Order of two Bloch levels at M in a hexagonal lattice with plane group p6

A particle in the infinite continuum has H = −∇² + V, with

V = 1.5 C₁ − C₂
C₁ = cos 2x + cos 2y + cos(2x − 2y)
C₂ = cos(4x − y) + cos(3x − 4y) + cos(x + 3y)

The coordinates are the phases bᵢ·r of the cell's reciprocal basis, so ∇² = ∂x² + ∂x∂y + ∂y², with energies in units of ħ²b₁²/2m. Reciprocal vectors G = (h, j) have integer entries, and |G|² = h² + hj + j².

At Bloch vector k = (1/2, 0), sector A is odd under (x, y) → (−x, −y). Sector B is even under (−x, −y). Bound their lowest levels, E_A and E_B, and Δ = E_B − E_A.

Bounds are rounded outwards (lower ones down, upper ones up), and each term in a sum's upper bound is rounded up. Percentages, and bounds on Δ for this V, come from the printed numbers.

Term by term V ≥ −(1.5×3 + 1×3) = −7.5, and subdividing the cell proves V ≥ v = −4.79.

Sector A has symmetrized waves of kinetic energy 0.25, 0.75, 1.75, …, of which 13 are needed.

function | kinetic energy t | mean square
f₁ = sin(x/2) | 0.25 | 1/2
f₂ = sin(3x/2) | 2.25 | 1/2
f₃ = sin(3x/2 − 2y) | 3.25 | 1/2
f₄ = sin(x/2 − 2y) | 3.25 | 1/2
f₅ = sin(5x/2 − 2y) | 5.25 | 1/2
f₆ = sin(x/2 + 2y) | 5.25 | 1/2
f₇ = sin(5x/2) | 6.25 | 1/2
f₈ = sin(7x/2 − y) | 9.75 | 1/2
f₉ = sin(x/2 + 3y) | 10.75 | 1/2
f₁₀ = sin(5x/2 − 4y) | 12.25 | 1/2
f₁₁ = sin(7x/2 − 4y) | 14.25 | 1/2
f₁₂ = sin(3x/2 + 3y) | 15.75 | 1/2
f₁₃ = sin(9x/2 − y) | 16.75 | 1/2

C₁f₁ = −(1/2) f₂ − (1/2) f₃ + (1/2) f₄ + (1/2) f₅ + (1/2) f₆ + (1/2) f₇
C₂f₁ = −(1/2) f₈ − (1/2) f₉ − (1/2) f₁₀ + (1/2) f₁₁ + (1/2) f₁₂ + (1/2) f₁₃
Vf₁ = −0.75 f₂ − 0.75 f₃ + 0.75 f₄ + 0.75 f₅ + 0.75 f₆ + 0.75 f₇ + 0.5 f₈ + 0.5 f₉ + 0.5 f₁₀ − 0.5 f₁₁ − 0.5 f₁₂ − 0.5 f₁₃

So f₁ has energy θ = 0.25, and squared couplings (after normalization) w₂ = 0.75² = 0.5625, w₃ = 0.75² = 0.5625, w₄ = 0.75² = 0.5625, w₅ = 0.75² = 0.5625, w₆ = 0.75² = 0.5625, w₇ = 0.75² = 0.5625, w₈ = 0.5² = 0.25, w₉ = 0.5² = 0.25, w₁₀ = 0.5² = 0.25, w₁₁ = 0.5² = 0.25, w₁₂ = 0.5² = 0.25 and w₁₃ = 0.5² = 0.25. W = V − v is nonnegative with mean 4.79 in f₁, so Cauchy–Schwarz gives W ≥ |Wf₁⟩⟨Wf₁|/⟨f₁, Wf₁⟩ (Aronszajn). This rank-one term lifts the lowest level of −∇² + v from −4.54 to at least E, for any E between that and the next level, −4.04, at which Σ w/(t + v − E) ≤ 4.79²/(E + 4.54) − 4.79. At E = −4.05 the left side is 0.5625/1.51 + 1.125/2.51 + 1.125/4.51 + 0.5625/5.51 + 0.25/9.01 + 0.25/10.01 + 0.25/11.51 + 0.25/13.51 + 0.25/15.01 + 0.25/16.01 ≤ 0.373 + 0.449 + 0.250 + 0.103 + 0.028 + 0.025 + 0.022 + 0.019 + 0.017 + 0.016 = 1.302 and the right is at least 42.034, so E_A ≥ −4.05. V averages 0 in f₂, so f₁ + u f₂ has energy (0.25 − 1.5 u + 2.25 u²)/(1 + u²), and u = 0.33 gives E_A ≤ 0.01.

Sector B starts at t = 0.25, 0.75, 1.75, …, of which 13 are needed.

function | t | mean square
g₁ = cos(x/2) | 0.25 | 1/2
g₂ = cos(3x/2) | 2.25 | 1/2
g₃ = cos(3x/2 − 2y) | 3.25 | 1/2
g₄ = cos(x/2 − 2y) | 3.25 | 1/2
g₅ = cos(5x/2 − 2y) | 5.25 | 1/2
g₆ = cos(x/2 + 2y) | 5.25 | 1/2
g₇ = cos(5x/2) | 6.25 | 1/2
g₈ = cos(7x/2 − y) | 9.75 | 1/2
g₉ = cos(x/2 + 3y) | 10.75 | 1/2
g₁₀ = cos(5x/2 − 4y) | 12.25 | 1/2
g₁₁ = cos(7x/2 − 4y) | 14.25 | 1/2
g₁₂ = cos(3x/2 + 3y) | 15.75 | 1/2
g₁₃ = cos(9x/2 − y) | 16.75 | 1/2

C₁g₁ = (1/2) g₂ + (1/2) g₃ + (1/2) g₄ + (1/2) g₅ + (1/2) g₆ + (1/2) g₇
C₂g₁ = (1/2) g₈ + (1/2) g₉ + (1/2) g₁₀ + (1/2) g₁₁ + (1/2) g₁₂ + (1/2) g₁₃
Vg₁ = 0.75 g₂ + 0.75 g₃ + 0.75 g₄ + 0.75 g₅ + 0.75 g₆ + 0.75 g₇ − 0.5 g₈ − 0.5 g₉ − 0.5 g₁₀ − 0.5 g₁₁ − 0.5 g₁₂ − 0.5 g₁₃

Here θ = 0.25, and w₂ = 0.75² = 0.5625, w₃ = 0.75² = 0.5625, w₄ = 0.75² = 0.5625, w₅ = 0.75² = 0.5625, w₆ = 0.75² = 0.5625, w₇ = 0.75² = 0.5625, w₈ = 0.5² = 0.25, w₉ = 0.5² = 0.25, w₁₀ = 0.5² = 0.25, w₁₁ = 0.5² = 0.25, w₁₂ = 0.5² = 0.25 and w₁₃ = 0.5² = 0.25. Now W has mean 4.79, and E = −4.05 lies between −4.54 and −4.04. The sum is 0.5625/1.51 + 1.125/2.51 + 1.125/4.51 + 0.5625/5.51 + 0.25/9.01 + 0.25/10.01 + 0.25/11.51 + 0.25/13.51 + 0.25/15.01 + 0.25/16.01 ≤ 0.373 + 0.449 + 0.250 + 0.103 + 0.028 + 0.025 + 0.022 + 0.019 + 0.017 + 0.016 = 1.302, against 4.79²/0.49 − 4.79 ≥ 42.034, so E_B ≥ −4.05. V averages 0 in g₂, so g₁ + u g₂ has energy (0.25 + 1.5 u + 2.25 u²)/(1 + u²), and u = −0.33 gives E_B ≤ 0.01.

So far −4.06 ≤ Δ ≤ 4.06, which leaves the order open. Now let P project on a sector's n functions of least kinetic energy, listed above or not. Ritz's upper bound ignores the rest. Schur's lower bound keeps the couplings to them, but lowers V to −4.79 among them. Aronszajn's lowers W = V + 4.79 ≥ 0 to WP(PWP)⁻¹PW, and also bounds the second level, which Temple's inequality needs.

sector | n | Ritz (upper) | Schur | Aronszajn | Temple | (upper − best lower)/splitting | time
A | 1 | 0.25 | −4.05 | −4.05 | no bound | 5556% | 4 ms
A | 4 | 0.25 | −2.88 | −2.65 | no bound | 3747% | 3 ms
A | 9 | −0.15 | −1.14 | −0.93 | no bound | 1008% | 4 ms
A | 21 | −0.406 | −0.512 | −0.505 | −7.724 | 128% | 5 ms
A | 48 | −0.4820 | −0.4847 | −0.4846 | −0.7651 | 3.4% | 10 ms
A | 106 | −0.484223 | −0.484235 | −0.484234 | −0.486715 | 0.014% | 25 ms
A | 234 | −0.48423338 | −0.48423339 | −0.48423340 | −0.48423350 | 1.3×10⁻⁵% | 0.1 s
B | 1 | 0.25 | −4.05 | −4.05 | no bound | 5556% | 4 ms
B | 4 | 0.25 | −2.88 | −2.65 | no bound | 3747% | 4 ms
B | 9 | −0.18 | −1.18 | −1.01 | no bound | 1072% | 4 ms
B | 21 | −0.44 | −0.61 | −0.60 | −4.51 | 207% | 6 ms
B | 48 | −0.5583 | −0.5622 | −0.5621 | −0.7555 | 4.9% | 9 ms
B | 106 | −0.561619 | −0.561632 | −0.561631 | −0.562895 | 0.016% | 36 ms
B | 234 | −0.56163028 | −0.56163029 | −0.56163030 | −0.56163034 | 1.3×10⁻⁵% | 0.1 s

Hence −0.07739691 ≤ Δ ≤ −0.07739689, and B is lower. Among all the levels at this k (uncertified), E_A is band 2 and E_B is band 1.

First-order perturbation theory gives Δ = 0, missing the splitting. Second order gives 0.25 − 0.5625/2 − 1.125/3 − 1.125/5 − 0.5625/6 − 0.25/9.5 − 0.25/10.5 − 0.25/12 − 0.25/14 − 0.25/15.5 − 0.25/16.5 ≈ −0.845 for A, which is provably too low, by about 466% of |Δ|. For B it gives 0.25 − 0.5625/2 − 1.125/3 − 1.125/5 − 0.5625/6 − 0.25/9.5 − 0.25/10.5 − 0.25/12 − 0.25/14 − 0.25/15.5 − 0.25/16.5 ≈ −0.845, which is provably too low, by about 366% of |Δ|.

By Hellmann–Feynman, ⟨C⟩ is a level's slope in that term's amplitude. Every term has mean 0 in f₁ and g₁. The means in the converged states are uncertified.

term | mean in state A | in state B
C₁ | −0.66 | −0.71
C₂ | 0.29 | 0.36

Removing any one term leaves a proved |Δ| ≤ 0.000001.